Bose–Hubbard model on the sawtooth chain at filling 1/3

Each site of the infinite sawtooth chain (a base chain of A sites, with a tip B joined to both ends of each base bond) holds any number of bosons, n = b†b. An A site (1/2 of all) has 2 tip bonds and 2 base bonds, and a B site has 2 tip bonds.
H = −Σ_tip K_ij − Σ_base K_ij + Σ u_i, with K_ij = b_i†b_j + h.c. and u = 15n(n − 1).
Bound e, the lowest energy per site at mean density ⟨n⟩ = 1/3.

Bounds and percentage ranges are rounded outwards (lower ends down, upper ends up). Gaps and other percentages come from the printed numbers.

Anderson's bound writes H as a sum of overlapping cluster Hamiltonians h, each at least its lowest level. A chemical potential handles the density: replacing u by v = u + 2.83n shifts e by 283/300. Each h conserves N = Σ n, so small N can be diagonalized (levels at or near the minimum are rounded down, to certified floors). For the tail of large N, h is bounded by a sum of one-site floors, since ±K_ij ≤ n_i + n_j.
A tip bond, from A to B, has h = −K₁₂ + ¼v₁ + ½v₂. On |0, 2⟩, |1, 1⟩, |2, 0⟩ it is [17.83, −√2, 0; −√2, 2.1225, −√2; 0, −√2, 8.915]. For N = 0…2 the lowest levels are 0, 0.0005, 1.72. For whole n the floor is 3.75n² − 4.0425n ≥ 0.6n − 0.8925 on A and 7.5n² − 7.085n ≥ 0.6n − 0.185 on B, so h ≥ 0.6N − 1.0775, which is at least 0.1225 from N = 2 on.
A base bond has h = −K₁₂ + ¼(v₁ + v₂). On |1, 1⟩, |2, 0⟩ (symmetrized) it is [1.415, −2; −2, 8.915]. For N = 0…2 the lowest levels are 0, −0.2926, 0.915. For whole n the floor is 3.75n² − 4.0425n ≥ 8n − 9.085 on each end, so h ≥ 8N − 18.17, which is at least 5.83 from N = 3 on.
So e ≥ −283/300 + 0 + 1/2 × (−0.2926) ≥ −1.090.

For the star of bonds around an A site, let h be 0.68u + 1.28n at the centre, plus the mean of u + 1.68n − 2K over its 2 tip neighbours, plus the mean of 0.32u + 0.4n − K over its 2 base neighbours. For N = 0…5 the lowest levels are 0, −0.6502, −0.6505, −0.35, 0.465, 2.578. For whole n the floor is 10.2n² − 11.92n ≥ 4n − 5.72 on the centre, 7.5n² − 7.66n ≥ 4n − 4.16 on each of 2 tips and 2.4n² − 2.7n ≥ 4n − 4.3 on each of 2 tips, so h ≥ 4N − 22.64, which is at least 1.36 from N = 6 on. The stars add up to H with u replaced by u + 1.68n, so e ≥ −0.56 + 1/2 × (−0.6505) ≥ −0.886.

Trial states bound e from above. The best Gutzwiller product of one-site states that was found has probabilities P(0), P(1), … ≈ 0.610, 0.387, 0.003, <0.001, … with |⟨b⟩| = 0.53 on A, and 0.726, 0.273, 0.001, <0.001, … with |⟨b⟩| = 0.46 on B. From its unrounded amplitudes, on-site energy 0.049 and hopping −0.775 give e ≤ −0.726. Products of clusters of 2 sites, holding 1/2 of the tip bonds, give −0.744. Matrix-product states of bond dimension 2, 4, 8 and 12 give −0.811, −0.820, −0.821 and −0.821.

In the table, a cluster's bonds first have equal weights within a class, each with its share of its ends. Then each u, n and bond gets its own weight. The chemical potential is optimized for every entry. Sectors up to the listed N (lower for a row's smaller clusters) are certified one by one, on symmetric states, which hold the lowest level by Perron–Frobenius. A double star is a bond and every bond that touches it. A star's rim is the bonds among its tips. 'With all neighbours' adds every adjacent site, and all bonds among them. A ball of radius 2 has the sites within two steps of one, and their bonds. Gaps from the reweighted bounds to −0.821 are relative to T = 0.858, the size of the hopping energy in the matrix-product state.
clusters | sites | N ≤ | states in the largest sector | e ≥ (equal) | e ≥ (reweighted) | gap | seconds
bonds | 2, 2 | 24 | 25 | −1.090 | −1.079 | 30% | 0.3
triangles | 3 | 5 | 12 | −1.004 | −1.004 | 21% | 0.09
stars | 5, 3 | 8 | 175 | −0.919 | −0.886 | 7.6% | 0.5
stars with their rims | 5, 3 | 8 | 255 | −0.937 | −0.877 | 6.5% | 0.6
double stars | 5, 7 | 10 | 4032 | −0.878 | −0.853 | 3.7% | 2
triangles with all neighbours | 7 | 10 | 4032 | −0.865 | −0.851 | 3.5% | 1
bonds with all neighbours | 5, 7 | 10 | 4032 | −0.884 | −0.851 | 3.5% | 2
balls of radius 2 | 9, 7 | 13 | 101850 | −0.865 | −0.844 | 2.7% | 70

Once averaged over the lattice's symmetries, a state has the same ⟨n⟩, ⟨u⟩ and ⟨K⟩ throughout each class, and reweighting exploits that. The optimum of the equally weighted balls of radius 2 has these uncertified averages (leaving out a cluster whose bonds' best weights are nearly 0, where any missing share lies):
part | averages | its best share of the class's u or K
α: 1 A site of degree 4 | ⟨n⟩ = 0.41, ⟨u⟩ = 0.048 | 0.40
β: 2 B sites of degree 2 | ⟨n⟩ = 0.23, ⟨u⟩ = 0.009 | 0.75
γ: 2 A sites of degree 4 | ⟨n⟩ = 0.39, ⟨u⟩ = 0.055 | 0.51
δ: 2 B sites of degree 2 | ⟨n⟩ = 0.26, ⟨u⟩ = 0.007 | 0.24
ε: 2 A sites of degree 2 | ⟨n⟩ = 0.41, ⟨u⟩ = 0.033 | 0.08
2 tip bonds α–β | ⟨K⟩ = 0.55 | 0.44
2 base bonds α–γ | ⟨K⟩ = 0.57 | 0.73
2 tip bonds β–γ | ⟨K⟩ = 0.50 | 0.30
2 tip bonds γ–δ | ⟨K⟩ = 0.56 | 0.23
2 base bonds γ–ε | ⟨K⟩ = 0.69 | 0.26
2 tip bonds δ–ε | ⟨K⟩ = 0.64 | 0.02
After reweighting, ⟨u⟩ = 0.060 on A sites, ⟨u⟩ = 0.010 on B sites, ⟨K⟩ = 0.57 on tip bonds and ⟨K⟩ = 0.63 on base bonds. Leaving the weights of n, of u or of the bonds unoptimized gives −0.856, −0.851 or −0.863. With all weights free, also making equivalent sites agree on every P(n) up to n = 4 adds nothing visible. Thus −0.844 ≤ e ≤ −0.821, and the Gutzwiller bound is too high by 11% to 14% of T.

With the hopping scaled by s, using reweighted triangles with all neighbours:
s | e ≥ | Gutzwiller e ≤ | its largest |⟨b⟩|
1/4 | −0.206 | −0.171 | 0.50
1/2 | −0.416 | −0.350 | 0.51
3/4 | −0.632 | −0.535 | 0.52
5/4 | −1.074 | −0.922 | 0.54
3/2 | −1.301 | −1.124 | 0.55
2 | −1.764 | −1.543 | 0.57
As e is concave in s, the true hopping energy at s = 1 is at least (−1.764 + 0.821)/1 = −0.943 and at most (−0.821 + 0.206)/0.75 = −0.82.